Effective mass along ∇x from the ground state's density, in a hexagonal lattice with space group P321

In the infinite continuum, H = −∇² + (∇²√ρ)/√ρ has ground state √ρ, where

ρ = 1 + 0.3 C₁ + 0.1 C₂ − 0.3 C₃
C₁ = cos x + cos y + cos(x − y)
C₂ = cos(x + z) + cos(y − z) + cos(x − y − z)
C₃ = sin(2x − y) − sin(x − 2y) − sin(x + y)

The coordinates are the phases of the reciprocal basis vectors, in which ∇² = ∂x² + ∂x∂y + ∂y² + 1.5∂z². For small k along ∇x the lowest band is φ|k|². Bound φ = m/m*, which is also a mean-field condensate's superfluid fraction at this density.

Bounds and percentage ranges are rounded outwards (lower limits down, upper ones up). Percentages come from the printed numbers.

For periodic u, the state √ρ exp(iκ(x + u)) has energy κ²J, where J = ⟨ρ|∇(x + u)|²⟩ is a mean over the cell. The best u is exact to order κ², so φ = min J. Subdividing the cell proves 0.1 ≤ ρ ≤ 2.21, so φ ≥ 0.1. By Cauchy–Schwarz, any conserved current also gives a lower bound. A uniform one gives φ ≥ 1/⟨1/ρ⟩ ≥ 0.66. At fixed x, ρ averages to 1 + 0.3 cos x, so the best u(x) gives the harmonic mean of that, φ ≤ 0.96.

Any u has a residual r = ∇·ρ∇(x + u), and correcting it would lower J by exactly ⟨r (−∇·ρ∇)⁻¹ r⟩. Replacing ρ there by its extremes puts the minimum between J − R/0.1 and J − R/2.21, where R = ⟨r (−∇²)⁻¹ r⟩. These 30 waves are needed, with −∇²f = tf:

wave | t | mean square
f₁ = sin x | 1 | 1/2
f₂ = sin y + sin(x − y) | 1 | 1
f₃ = sin(x + z) | 2.5 | 1/2
f₄ = sin(y − z) + sin(x − y − z) | 2.5 | 1
f₅ = cos(2x − y) − cos(x + y) | 3 | 1
f₆ = cos y − cos(x − y) | 1 | 1
f₇ = sin z | 1.5 | 1/2
f₈ = sin(x − z) | 2.5 | 1/2
f₉ = sin(y + z) + sin(x − y + z) | 2.5 | 1
f₁₀ = cos(y − z) − cos(x − y − z) | 2.5 | 1
f₁₁ = sin(2x − y) + sin(x + y) | 3 | 1
f₁₂ = sin 2x | 4 | 1/2
f₁₃ = cos 2y − cos(2x − 2y) | 4 | 1
f₁₄ = sin 2y + sin(2x − 2y) | 4 | 1
f₁₅ = sin(2x − y + z) + sin(x + y + z) | 4.5 | 1
f₁₆ = sin(2x − y − z) + sin(x + y − z) | 4.5 | 1
f₁₇ = cos(x − 2y) sin z | 4.5 | 1/4
f₁₈ = sin(2x + z) | 5.5 | 1/2
f₁₉ = cos(2y + z) − cos(2x − 2y + z) | 5.5 | 1
f₂₀ = sin(2y − z) + sin(2x − 2y − z) | 5.5 | 1
f₂₁ = cos(3x − y) − cos(2x + y) | 7 | 1
f₂₂ = cos(3x − 2y) − cos(x + 2y) | 7 | 1
f₂₃ = cos(2x − 3y) − cos(x − 3y) | 7 | 1
f₂₄ = sin(y + 2z) + sin(x − y + 2z) | 7 | 1
f₂₅ = cos(3x − y + z) − cos(2x + y + z) | 8.5 | 1
f₂₆ = cos(3x − 2y − z) − cos(x + 2y − z) | 8.5 | 1
f₂₇ = sin 3x | 9 | 1/2
f₂₈ = sin 3y + sin(3x − 3y) | 9 | 1
f₂₉ = sin(2x + 2z) | 10 | 1/2
f₃₀ = sin(4x − 2y) + sin(2x + 2y) | 12 | 1

∇x·∇C₁ = −f₁ − 0.5 f₂, ∇x·∇C₂ = −f₃ − 0.5 f₄ and ∇x·∇C₃ = 1.5 f₅. So u = 0 has r = −0.3 f₁ − 0.15 f₂ − 0.1 f₃ − 0.05 f₄ − 0.45 f₅ and R = 0.3²×(1/2)/1 + 0.15²×1/1 + 0.1²×(1/2)/2.5 + 0.05²×1/2.5 + 0.45²×1/3 ≈ 0.1380, giving −0.38 ≤ φ ≤ 0.94, which gains nothing from below. Next vary u in f₁, f₂, f₃ and f₅.

−∇·(C₁∇f₁) = (1/4) f₂ + (3/4) f₁₁ + f₁₂
−∇·(C₂∇f₁) = (1/4) f₉ + (3/4) f₁₆ + f₁₈
−∇·(C₃∇f₁) = (1/4) f₆ − (1/2) f₁₃ − (5/4) f₂₁
−∇·(C₁∇f₂) = (1/2) f₁ − (1/4) f₂ + (3/4) f₁₁ + f₁₄
−∇·(C₂∇f₂) = (1/2) f₈ − (1/4) f₉ + (3/4) f₁₅ + (3/2) f₁₇ + f₂₀
−∇·(C₃∇f₂) = (1/4) f₆ − (1/2) f₁₃ − (5/4) f₂₂ + (5/4) f₂₃
−∇·(C₁∇f₃) = (3/4) f₇ + f₉ + (3/2) f₁₅ + (7/4) f₁₈
−∇·(C₂∇f₃) = (3/4) f₁₁ + (7/4) f₂₄ + (5/2) f₂₉
−∇·(C₃∇f₃) = −(1/2) f₁₀ − (5/4) f₁₉ − 2 f₂₅
−∇·(C₁∇f₅) = −(3/4) f₆ − (3/2) f₁₃ + (9/4) f₂₁ + (9/4) f₂₂
−∇·(C₂∇f₅) = −(3/4) f₁₀ − (3/2) f₁₉ + (9/4) f₂₅ + (9/4) f₂₆
−∇·(C₃∇f₅) = (3/4) f₁₁ − (9/2) f₂₇ − (9/4) f₂₈ + 3 f₃₀

With coefficients c₁, c₂, c₃ and c₅, J = 1 + 0.3 c₁ + 0.3 c₂ + 0.1 c₃ + 0.9 c₅ + 0.5 c₁² + 0.15 c₁c₂ + 0.925 c₂² + 1.25 c₃² + 3 c₅². Near its minimum, u = −0.28 f₁ − 0.14 f₂ − 0.04 f₃ − 0.15 f₅ has J ≈ 0.868 and
r = 0.001 f₁ + 0.0005 f₂ − 0.05 f₄ − 0.06525 f₆ + 0.009 f₇ + 0.007 f₈ + 0.0155 f₉ − 0.00525 f₁₀ + 0.06375 f₁₁ + 0.084 f₁₂ − 0.0045 f₁₃ + 0.042 f₁₄ + 0.0285 f₁₅ + 0.021 f₁₆ + 0.021 f₁₇ + 0.049 f₁₈ − 0.0075 f₁₉ + 0.014 f₂₀ + 0.20625 f₂₁ + 0.15375 f₂₂ − 0.0525 f₂₃ + 0.007 f₂₄ + 0.05775 f₂₅ + 0.03375 f₂₆ + 0.2025 f₂₇ + 0.10125 f₂₈ + 0.01 f₂₉ − 0.135 f₃₀.
Then R ≈ 0.0240 (its largest parts being 25% from f₂₁, 18% from f₆ and 14% from f₂₂), so 0.62 ≤ φ ≤ 0.86. The best u has the symmetry of ∇x·∇ρ, and all such waves up to a cutoff give:

symmetrized waves in u | J ≤ | φ ≥ | φ ≤ | width/(1 − φ) | time
12 with t ≤ 3 | 0.87 | 0.67 | 0.86 | 115% | 2 ms
27 with t ≤ 5.5 | 0.86 | 0.68 | 0.86 | 109% | 2 ms
61 with t ≤ 9 | 0.843 | 0.790 | 0.841 | 31% | 2 ms
145 with t ≤ 17.5 | 0.838 | 0.816 | 0.837 | 13% | 3 ms
325 with t ≤ 29.5 | 0.8355 | 0.8302 | 0.8352 | 3.0% | 6 ms

So 1.1973 ≤ m*/m ≤ 1.2046. The table's percentages take 1 − φ as 0.1648. Second order in ρ − 1 gives 1 − 0.1380, which is provably too high, by 16% to 19% of 1 − φ. Along ∇z, φ lies in [0.988, 0.989], so that direction is lighter.

Changing the modulation gives:

ρ | second order | certified φ
1 + 0.15 C₁ + 0.05 C₂ − 0.15 C₃ | 0.966 | [0.964, 0.965]
1 − 0.15 C₁ − 0.05 C₂ + 0.15 C₃ | 0.966 | [0.962, 0.963]
1 + 0.1 C₂ − 0.3 C₃ | 0.930 | [0.921, 0.922]
1 + 0.3 C₁ − 0.3 C₃ | 0.865 | [0.839, 0.842]
1 + 0.3 C₁ + 0.1 C₂ | 0.930 | [0.928, 0.929]